Four strictly correlated electrons in a super-Gaussian cloud with a dome-shaped core

In continuous three-dimensional space, four electrons have a density ρ that is the sum of a part ∝ (1 − r²/4)³ for r < 2, holding 3, and a part ∝ exp(−r³/125), holding 1. Pairs at distance d repel with w = 1/d. V is the least mean repulsion of any plan, a joint distribution of the 4 positions with density ρ.

Bounds on V are rounded outwards (lower ones down, upper ones up), and percentages come from the printed numbers unless stated otherwise.

A first bound uses only ∫r²ρ ≈ 3·(12/11) + 1·22.6 ≈ 25.9. As Σ_{i<j} d² = 4Σ|r_i|² − |Σr_i|², the mean d² of the 6 pairs is at most (2/3)·25.9 ≈ 17.3, and since w is falling and convex in d², V is at least 6 times w at that d²: V ≥ 1.44.

Upper bounds. The mean number N(r) within r is 1, 2, … at r = 0.821, 1.15, 1.70. Cut ρ into 1600 thin shells of equal weight, deal them into 400 equally likely configurations, optimize each one's angles and rotate it at random. Placing electrons at N(r) = t, 1 + t, 2 + t, … for 0 < t < 1 gives V ≤ 2.54522, the zigzag t, 2 − t, 2 + t, 4 − t gives 2.50676, and annealing the deal gives 2.49426 (3 s).

Lower bounds. Suppose w ≥ g = u(r) + u(r′) + Σ_{l≤L} K_l(r, r′) P_l(cos θ) at all radii and mutual angles θ, where each kernel K_l is positive semidefinite. Summed over all pairs and self-pairs, its term is a sum of squared multipole moments, which average at least those of ρ (zero for l > 0). So V ≥ 3∫ρu + ½∬ρρK₀ − ½Σ∫ρK_l(r, r). A semidefinite program finds g in 18 radial splines, and interval arithmetic checks it everywhere, lowering it slightly where needed. Gaps to the best plan are relative to its repulsion:
L | unknowns | V ≥ | gap | time | g at r = r′ = 1.1
0 | 171 | 2.17737 | 13% | 5 s | 0.454
1 | 342 | 2.49267 | 0.064% | 7 s | 0.621 + 0.195 cos θ
2 | 513 | 2.49269 | 0.063% | 9 s | 0.620 + 0.193 cos θ
3 | 684 | no gain | 0.063% | 8 s | 0.620 + 0.193 cos θ
Terms of g under 0.0005 in size are left out.

So 2.49269 ≤ V ≤ 2.49426. What follows is uncertified. In the best plan, multipole fluctuations account for 8% of the unrounded gap (l = 0) and 7% (l = 1). The rest is any other l, w − g on the plan's pairs, and discretization.

The bound's derivative approximates the Kantorovich potential v = δV/δρ; a trap −v would balance the repulsion. The last three columns are averages over the best plan, for an electron at r and for the count within r:
r | N(r) | ρ | v − v(5.9) | r² × outward force | distance to nearest neighbour | count's variance
0.45 | 0.21 | 0.50 | 1.71 | 0.11 | 1.5 | 0.16
0.67 | 0.60 | 0.41 | 1.57 | 0.30 | 1.5 | 0.24
0.82 | 1.00 | 0.34 | 1.47 | 0.47 | 1.5 | 0.17
0.95 | 1.39 | 0.27 | 1.38 | 0.62 | 1.5 | 0.30
1.1 | 1.86 | 0.20 | 1.28 | 0.81 | 1.6 | 0.52
1.2 | 2.15 | 0.16 | 1.21 | 0.93 | 1.6 | 0.60
1.4 | 2.64 | 0.080 | 1.09 | 1.17 | 1.7 | 0.46
1.7 | 3.00 | 0.014 | 0.919 | 1.51 | 1.8 | 0.05
4 | 3.40 | 0.0011 | 0.221 | 2.64 | 3.8 | 0.24
5.9 | 3.81 | 0.00037 | 0 | 2.84 | 5.6 | 0.16

How closely the rounded series for g follow w at r = r′ = 1.1:
θ | w | L = 1 | L = 2
15° | 3.482 | 0.809 | 0.806
30° | 1.756 | 0.790 | 0.787
45° | 1.188 | 0.759 | 0.756
60° | 0.909 | 0.719 | 0.717
75° | 0.747 | 0.671 | 0.670
90° | 0.643 | 0.621 | 0.620
105° | 0.573 | 0.571 | 0.570
120° | 0.525 | 0.524 | 0.524
150° | 0.471 | 0.452 | 0.453
180° | 0.455 | 0.426 | 0.427

Each program's dual is a relaxed pair distribution. In any plan 4 + 2⟨Σ_{i<j} P_l(cos θ)⟩ is a mean square, but these distributions need to keep it nonnegative only for l ≤ L:
l | L = 1 | L = 2 | plan
1 | 0.6 | 0.6 | 0.6
2 | 2.0 | 2.0 | 1.9
3 | 7 | 7 | 7
4 | 2.5 | 2.5 | 2.1
5 | 3 | 3 | 3
6 | 6 | 6 | 6

Some of the plan's configurations, as radii and angles from the outermost, with their repulsion before rounding:
2.4 at 0°, 1.4 at 118°, 1.4 at 116°, 0.35 at 66°: repulsion 2.70
3.3 at 0°, 1.5 at 129°, 1.0 at 103°, 0.52 at 59°: repulsion 2.59
4.6 at 0°, 1.3 at 127°, 0.97 at 100°, 0.62 at 55°: repulsion 2.46
5.7 at 0°, 1.1 at 121°, 0.95 at 97°, 0.71 at 60°: repulsion 2.38
5.2 at 0°, 1.3 at 134°, 0.79 at 77°, 0.77 at 75°: repulsion 2.42